The total spin of the ground state of a Heisenberg magnet on a graph of six sites and nine bonds

Site i has spin sᵢ and spin vector Sᵢ (ħ = 1). How large can the total spin of a ground state be, and how much does a larger spin cost?
  (a) H = 2S₁·S₂ + 2S₁·S₃ + S₂·S₃ + 3S₂·S₄ + S₃·S₄ + 2S₃·S₅ + S₃·S₆ + 3S₄·S₆ + 2S₅·S₆, with all spins 1/2
  (b) H = 4S₁·S₂ + S₁·S₃ + S₂·S₃ + S₂·S₄ + S₃·S₄ + S₃·S₅ + S₃·S₆ + S₄·S₆ + 4S₅·S₆, with all spins 1
  (c) H = 2S₁·S₂ + 2S₁·S₃ + S₂·S₃ + 2S₂·S₄ + 2S₃·S₄ + 2S₃·S₅ + S₃·S₆ + 2S₄·S₆ + 2S₅·S₆, with all spins 1/2

Bounds are rounded outwards (lower ones down, upper ones up). Percentages come from the rounded numbers as printed.

(a) First take 3a + 3b − c, where a = (1,2)(3,5)(4,6), b = (1,3)(2,4)(5,6), c = (1,6)(2,5)(3,4) are products of singlets (↑↓ − ↓↑)/√2. Between two of them, Sᵢ·Sⱼ is −3/4 or 3/4 times the overlap if their bonds link i to j in an odd or even number of steps, and otherwise 0. So
  ⟨a|H|a⟩ = (3/4)(−2 − 2 − 3) = −21/4
  ⟨a|b⟩ = 1/4, ⟨a|H|b⟩ = (3/16)(−2 − 2 + 1 − 3 − 1 − 2 + 1 − 3 − 2) = −39/16
  ⟨a|c⟩ = −1/4, ⟨a|H|c⟩ = (−3/16)(−2 − 2 + 1 − 3 − 1 − 2 + 1 − 3 − 2) = 39/16
  ⟨b|H|b⟩ = (3/4)(−2 − 3 − 2) = −21/4
  ⟨b|c⟩ = −1/4, ⟨b|H|c⟩ = (−3/16)(−2 − 2 + 1 − 3 − 1 − 2 + 1 − 3 − 2) = 39/16
  ⟨c|H|c⟩ = (3/4)(−1) = −3/4
and ⟨H⟩ = [9·(−21/4) + 18·(−39/16) − 6·(39/16) + 9·(−21/4) − 6·(39/16) − 3/4]/[9 + 18·(1/4) − 6·(−1/4) + 9 − 6·(−1/4) + 1] = −1347/212 ≤ −6.3537.

If the spins of two groups of sites add up to p ≥ q, the scalar product of their spin vectors is at least −q(p + 1). Over all pairs of a group with total spin S, Σ Sᵢ·Sⱼ = [S(S+1) − Σ sᵢ(sᵢ+1)]/2. Two groups of sites whose spins add up to p and q have, at total spin S, a scalar product of at least [S(S+1) − p(p+1) − q(q+1)]/2. When a block's field μ equals one of its allowed values of S, S(S+1)/2 − μS is least there. A multiplet of spin 1 or more has a member with Σᵢ Sᵢᶻ ≥ 1. On it, write H as the sum of the left sides in
  (1/2)[S₁·S₂ − (S₁ + S₂)ᶻ] ≥ (1/2)[(2 − 2·(3/4))/2 − 1] = −3/8
  (1/2)[S₅·S₆ − (S₅ + S₆)ᶻ] ≥ −3/8
  (1/2)S₃·(S₁ + S₅) ≥ −(1/2)·(1/2)·2 = −1/2
  (5/2)S₄·(S₂ + S₆) ≥ −(5/2)·(1/2)·2 = −5/2
  (1/2)[(S₁ + S₄)·(S₂ + S₃) − (S₁ + S₂ + S₃ + S₄)ᶻ] ≥ (1/2)[(2 − 2·2)/2 − 1] = −1
  (1/2)[(S₃ + S₆)·(S₄ + S₅) − (S₃ + S₄ + S₅ + S₆)ᶻ] ≥ −1
  S₁·S₂ + S₁·S₃ + S₂·S₃ ≥ (3/4 − 3·(3/4))/2 = −3/4
  S₃·S₅ + S₃·S₆ + S₅·S₆ ≥ −3/4
  Σᵢ Sᵢᶻ ≥ 1
The shared terms add up: 1/2 + 1/2 + 1 = 2 for S₁·S₂, S₅·S₆, S₁·S₃, S₃·S₅; −1/2 − 1/2 + 1 = 0 for S₁ᶻ, S₂ᶻ, S₅ᶻ, S₆ᶻ, S₄ᶻ, S₃ᶻ; 5/2 + 1/2 = 3 for S₂·S₄, S₄·S₆; 1/2 + 1/2 = 1 for S₃·S₄. So its energy is at least −25/4 = −6.25.

Every ground state therefore has spin 0, and reaching spin 1 costs at least −25/4 + 1347/212 = 11/106 ≥ 0.1037. Numerically (uncertified) the two energies are −6.356 and −4.866, so that is 7.0% of the true cost.

(b) First take the state with
  the singlets S₁·S₂ = S₃·S₄ = S₅·S₆ = −2
A bond between separate factors of the state gives ⟨Sᵢᶻ⟩⟨Sⱼᶻ⟩. This gives ⟨H⟩ = 4·(−2) − 2 + 4·(−2) = −18.

A multiplet of spin 2 or more has a member with Σᵢ Sᵢᶻ ≥ 2. On it, write H as the sum of the left sides in
  2[S₁·S₂ − (S₁ + S₂)ᶻ] ≥ 2[(2 − 2·2)/2 − 1] = −4
  S₃·S₄ − 2(S₃ + S₄)ᶻ ≥ (6 − 2·2)/2 − 4 = −3
  2[S₅·S₆ − (S₅ + S₆)ᶻ] ≥ −4
  (1/2)S₂·(S₁ + S₄) ≥ −(1/2)·1·3 = −3/2
  (1/2)[S₂·(S₁ + S₄) − 2(S₁ + S₂ + S₄)ᶻ] ≥ (1/2)[(6 − 2 − 6)/2 − 4] = −5/2
  (1/2)S₆·(S₄ + S₅) ≥ −3/2
  (1/2)[S₆·(S₄ + S₅) − 2(S₄ + S₅ + S₆)ᶻ] ≥ −5/2
  S₁·S₂ + S₁·S₃ + S₂·S₃ − (S₁ + S₂ + S₃)ᶻ ≥ (2 − 3·2)/2 − 1 = −3
  S₃·S₅ + S₃·S₆ + S₅·S₆ − (S₃ + S₅ + S₆)ᶻ ≥ −3
  4Σᵢ Sᵢᶻ ≥ 8
Here 2 + 1/2 + 1/2 + 1 = 4 for S₁·S₂, S₅·S₆; −2 − (1/2)·2 − 1 + 4 = 0 for S₁ᶻ, S₂ᶻ, S₅ᶻ, S₆ᶻ; −1·2 − 1 − 1 + 4 = 0 for S₃ᶻ; −1·2 − (1/2)·2 − (1/2)·2 + 4 = 0 for S₄ᶻ; 1/2 + 1/2 = 1 for S₂·S₄, S₄·S₆. So its energy is at least −17.

Every ground state therefore has spin at most 1, and reaching spin 2 costs at least −17 + 18 = 1. Numerically the two energies are −18.686 and −15.686, so that is 33% of the true cost.

(c) First take a + b + c, where a = (1,2)(3,4)(5,6), b = (1,2)(3,5)(4,6), c = (1,3)(2,4)(5,6). Between two of them, Sᵢ·Sⱼ is −3/4 or 3/4 times the overlap if their bonds link i to j in an odd or even number of steps, and otherwise 0. So
  ⟨a|H|a⟩ = (3/4)(−2 − 2 − 2) = −9/2
  ⟨a|b⟩ = 1/2, ⟨a|H|b⟩ = (3/8)(−2 − 2 − 2 + 1 − 2 − 2) = −27/8
  ⟨a|c⟩ = 1/2, ⟨a|H|c⟩ = (3/8)(−2 − 2 + 1 − 2 − 2 − 2) = −27/8
  ⟨b|H|b⟩ = (3/4)(−2 − 2 − 2) = −9/2
  ⟨b|c⟩ = 1/4, ⟨b|H|c⟩ = (3/16)(−2 − 2 + 1 − 2 − 2 − 2 + 1 − 2 − 2) = −9/4
  ⟨c|H|c⟩ = (3/4)(−2 − 2 − 2) = −9/2
and ⟨H⟩ = [−9/2 + 2·(−27/8) + 2·(−27/8) − 9/2 + 2·(−9/4) − 9/2]/[1 + 2·(1/2) + 2·(1/2) + 1 + 2·(1/4) + 1] = −63/11 ≤ −5.7272.

A multiplet of spin 1 or more has a member with Σᵢ Sᵢᶻ ≥ 1. On it, write H as the sum of the left sides in
  (1/2)[S₁·S₂ − (S₁ + S₂)ᶻ] ≥ (1/2)[(2 − 2·(3/4))/2 − 1] = −3/8
  (1/2)[S₅·S₆ − (S₅ + S₆)ᶻ] ≥ −3/8
  (1/2)S₃·(S₁ + S₄ + S₅) ≥ −(1/2)·(1/2)·(5/2) = −5/8
  S₄·(S₂ + S₆) ≥ −(1/2)·2 = −1
  (1/2)S₄·(S₂ + S₃ + S₆) ≥ −5/8
  (1/2)[(S₁ + S₄)·(S₂ + S₃) − (S₁ + S₂ + S₃ + S₄)ᶻ] ≥ −1
  (1/2)[(S₃ + S₆)·(S₄ + S₅) − (S₃ + S₄ + S₅ + S₆)ᶻ] ≥ −1
  S₁·S₂ + S₁·S₃ + S₂·S₃ ≥ (3/4 − 3·(3/4))/2 = −3/4
  S₃·S₅ + S₃·S₆ + S₅·S₆ ≥ −3/4
  Σᵢ Sᵢᶻ ≥ 1
Here 1/2 + 1/2 + 1 = 2 for S₁·S₂, S₅·S₆, S₁·S₃, S₃·S₅; −1/2 − 1/2 + 1 = 0 for S₁ᶻ, S₂ᶻ, S₅ᶻ, S₆ᶻ, S₄ᶻ, S₃ᶻ; 1/2 + 1/2 + 1/2 + 1/2 = 2 for S₃·S₄; 1 + 1/2 + 1/2 = 2 for S₂·S₄, S₄·S₆. So its energy is at least −11/2 = −5.5.

Every ground state therefore has spin 0, and reaching spin 1 costs at least −11/2 + 63/11 = 5/22 ≥ 0.2272. Numerically the two energies are −5.803 and −4.208, so that is 14% of the true cost.